Lowest level of an octomino with hard, free and attractive walls

· · A ·
B C D ·
E F G H

In the union of these 8 unit squares, a particle has the energy ∫|∇ψ|² + ∮αψ², so that ∂ψ/∂n + αψ = 0 on the boundary. Here α = −1 along the top of H; α = 0 (free, or Neumann) along the left of BE, the bottom of EFGH and the top of A; and α = ∞ (hard, ψ = 0) on every other wall. Bound the lowest eigenvalue λ, in the continuum, and decide its sign. Which shared edges matter most to the lower bound?

Bounds are rounded outwards (lower ones down, upper ones up). Gaps and losses come from the printed numbers.

Along a straight run of squares, the energy per unit probability is at least the lowest level of an interval with the same length and end coefficients.

direction | runs | length | α at the ends | level ≥
along x | A | 1 | ∞, ∞ | 9.869
along x | BCD | 3 | 0, ∞ | 0.274
along x | EFGH | 4 | 0, ∞ | 0.154
along y | ADG | 3 | 0, 0 | 0
along y | BE, CF | 2 | 0, ∞ | 0.616
along y | H | 1 | −1, 0 | −1.440

No square's two runs are cheaper than H's, so slicing gives λ ≥ −1.286.

From above, try a piecewise bilinear ψ with these corner values:

 ·  ·  0  0  ·
 0  0  0  0  ·
13 11  7  0  0
18 16 10  4  0

Summed over A to H, ∫|∇ψ|² = (0 + 874 + 526 + 196 + 174 + 250 + 328 + 64)/6 = 402 and ∫ψ² = (0 + 1732 + 988 + 196 + 7656 + 4480 + 1156 + 64)/36 = 452. The integral of ψ² is 0 where α = −1. So λ ≤ 201/226 ≤ 0.8894.

Hersch's method gives each shared edge its own number p, and adds p∫ψ² over that edge to the energy on one side and −p∫ψ² on the other, which changes nothing in total. Each square then separates into intervals with these Robin coefficients at their ends (α at walls), and λ is at least the lowest square's level. The table gives each interval's two coefficients and its ground state, with rounded constants and coordinates measured within the square, and adds up the exact levels, each rounded down.

square | x ends: ground state | y ends: ground state | level ≥
A | (∞, ∞): sin(πx) | (−3.01, 0): cosh(3.02(1−y)) | 9.869 − 9.147 = 0.722
B | (0, 0.11): cos(0.326x) | (−0.78, ∞): sin(0.795(1−y)) | 0.106 + 0.631 = 0.737
C | (−0.11, 0.13): sin(0.0752(1−x) + 0.52) | (−0.75, ∞): sin(0.845(1−y)) | 0.005 + 0.713 = 0.718
D | (−0.13, ∞): sin(1.48(1−x)) | (−1.31, 3.01): sinh(1.22(1−y) + 0.43) | 2.200 − 1.478 = 0.722
E | (0, 0.11): cos(0.326x) | (0, 0.78): cos(0.783y) | 0.106 + 0.613 = 0.719
F | (−0.11, 0.27): cos(0.352x + 0.30) | (0, 0.75): cos(0.771y) | 0.123 + 0.594 = 0.717
G | (−0.27, 0.15): cosh(0.409(1−x) + 0.38) | (0, 1.31): cos(0.946y) | −0.168 + 0.894 = 0.726
H | (−0.15, ∞): sin(1.47(1−x)) | (0, −1): cosh(1.20y) | 2.158 − 1.440 = 0.718

Hence λ ≥ 0.717, set by F. Subdividing tightens this. Each row below uses the optimal p on its grid for the lower bound, and Rayleigh–Ritz with piecewise biquadratic functions for the upper one. The best trial state's kinetic energy is 0.820. Graded parts grow as 1:3:5:… from both ends.

parts per side | numbers p | functions | lower | upper | gap/kinetic energy | time
1 | 9 | 32 | 0.721 | 0.824 | 13% | 7 ms
2 equal | 50 | 130 | 0.753 | 0.815 | 7.6% | 20 ms
4 graded | 228 | 518 | 0.780 | 0.806 | 3.2% | 30 ms
8 graded | 968 | 2062 | 0.791 | 0.803 | 1.5% | 0.1 s
16 graded | 3984 | 8222 | 0.7964 | 0.8006 | 0.51% | 0.4 s

The attraction is too weak to pull λ below zero, which the printed certificate is the first to prove.

The undivided squares give 0.7219 with optimal p. Here one edge at a time is held at p = 0, a plain Neumann cut, and the others are re-optimized.

edge | size of its best p | λ ≥ | loss
B–E | 0.79 | 0.4818 | 0.2401
D–G | 1.31 | 0.5310 | 0.1909
C–F | 0.75 | 0.6046 | 0.1173
F–G | 0.27 | 0.6709 | 0.0510
G–H | 0.15 | 0.6966 | 0.0253
E–F | 0.11 | 0.7017 | 0.0202
A–D | 3.01 | 0.7018 | 0.0201
C–D | 0.13 | 0.7208 | 0.0011
B–C | 0.11 | 0.7209 | 0.0010

The largest p, 3.01 at A–D, isn't the most needed: its two squares hold 1.9% of the best trial state, and those of B–E hold 51%.